Is there a bond in the 14rπ state of CH⁶⁺?

An electron in ℝ³ has H = −½Δ − 6/r_A − 1/r_B in atomic units, with A and B fixed R apart. In ξ = (r_A+r_B)/R and η = (r_B−r_A)/R, the level that becomes 14r in the united atom, 14rπ, has axial angular momentum m = 1, no node in ξ and 12 nodes in η. With its energy E(R), does W = E + 6/R have a well, or dip under its limit at infinite R?

Bounds are rounded outwards (lower ones down, upper ones up), with the well's depth rounded down and distances after "good to" up. The percentage comes from the printed numbers.

The levels 2pπ, 3dπ, … differ only in η nodes and never cross. At large R the first 12 go to A's n = 2 to 12 and B's n = 2, so 14rπ ends at −18/169 on A, with n = 13 and parabolic numbers n₁ = 0, n₂ = 11. There W ≈ −18/169 + 5/R − 143/(4R²) − 5239/(4R³) (uncertified), which repels at long range through the charges 1 and 5 of the fragments.

With E = −2p²/R², 2r_Ar_B(H−E) is the sum of X = −∂(ξ²−1)∂ + 1/(ξ²−1) + p²(ξ²−1) − 7Rξ on ξ > 1 and Y = −∂(1−η²)∂ + 1/(1−η²) + p²(1−η²) − 5Rη on |η| < 1. X's lowest eigenvalue α and Y's 13th β grow with p and cancel at the level, so 14rπ lies above a trial energy exactly when α + β > 0 there. On Laguerre and Legendre series, X and Y are diagonal plus a sum of squares. Dropping the squares beyond a cut gives exact floors under α and β, and zeroing the coefficients beyond it gives ceilings.
An uncertified scan of the curve suggests three distances, and their energies the trial value W = −0.0615, where p² = 3R + 0.03075R²:
R = 60, p² ≈ 290.70: α ≥ −380 and β ≥ 386, so α + β ≥ 6.
R = 70, p² ≈ 360.68: α ≤ −442.5 and β ≤ 441.6, so α + β ≤ −0.9.
R = 80, p² ≈ 436.80: α ≥ −505.8 and β ≥ 506.8, so α + β ≥ 1.
So W is under −0.0615 at 70 but above it at 60 and 80, and has a minimum between. Shorter cuts at N Laguerre and L Legendre terms show how many that takes:
N | L | W(60) ≥ | W(70) ≤ | W(80) ≥ | well? | time
2 | 18 | −0.1823 | −0.0361 | −0.5109 | undecided | 20 ms
2 | 20 | −0.1380 | −0.0450 | −0.3632 | undecided | 20 ms
3 | 23 | −0.0800 | −0.0546 | −0.1612 | undecided | 20 ms
3 | 26 | −0.0603 | −0.0606 | −0.1225 | undecided | 20 ms
3 | 29 | −0.0580 | −0.0621 | −0.0616 | yes | 20 ms
4 | 32 | −0.0565 | −0.0622 | −0.0609 | yes | 20 ms

Closer triples narrow it. W(70) is at least 0.00035 under W(68) and 8.1×10⁻⁵ under W(72). W(70.4) is at least 3.4×10⁻⁶ under W(70.2) and 5.3×10⁻⁷ under W(70.6). W(70.48) is at least 2.9×10⁻⁹ under W(70.46) and 3.5×10⁻⁸ under W(70.5). So a minimum lies within 0.02 of 70.48, where W ≤ −0.06225.

Here are more enclosures along 14rπ. The kinetic energy T, and W's slope, which the virial theorem gives as −(W+T)/R from unrounded values, are uncertified.
R | E | W + 18/169 | T | slope
42 | [−0.1557, −0.1556] | [0.0936, 0.0938] | 0.201 | −0.0045
56 | [−0.1588, −0.1587] | [0.0548, 0.0550] | 0.133 | −0.0014
70 | [−0.1480, −0.1479] | [0.0442, 0.0444] | 0.0657 | −4.9×10⁻⁵
91 | [−0.1254, −0.1253] | [0.0470, 0.0472] | 0.0585 | 9.8×10⁻⁶
110 | [−0.1202, −0.1201] | [0.0408, 0.0410] | 0.0993 | −0.00031
180 | [−0.1135, −0.1134] | [0.0263, 0.0265] | 0.105 | −0.00014

To cover the gaps between these points, note that the product RE falls as R grows, with slope −T. So a floor under E at R keeps W ≥ −0.065 inwards as far as (RE + 6)/(−0.065):
E(91) ≥ −0.1254 gives RW ≥ −5.4114, good to 83.3.
E(83.3) ≥ −0.1324 gives RW ≥ −5.02892, good to 77.4.
E(77.4) ≥ −0.1388 gives RW ≥ −4.74312, good to 73.
E(73) ≥ −0.1443 gives RW ≥ −4.5339, good to 69.8.
E(69.8) ≥ −0.1482 gives RW ≥ −4.34436, good to 66.9.
E(66.9) ≥ −0.1512 gives RW ≥ −4.11528, good to 63.4.
E(63.4) ≥ −0.1541 gives RW ≥ −3.76994, good to 58.
E(58) ≥ −0.158 gives RW ≥ −3.164, good to 48.7.
E(48.7) ≥ −0.16 gives RW ≥ −1.792, good to 28.
E(28) ≥ −0.137 gives RW ≥ 2.164, good to 0.
That is 10 steps. W ≥ −0.0627 takes 24 steps (0.4 s). W ≥ −0.06232 takes 56 steps (1.5 s).

So the least W for R ≤ 91 is in [−0.06232, −0.06225], a gap of 2.4% of the depth 0.00286 that comes next. Leaving the well outwards costs at least 0.00286 hartree, as W(91) ≥ −0.05939. Its bottom is at least 0.044 above −18/169, so this well is only metastable.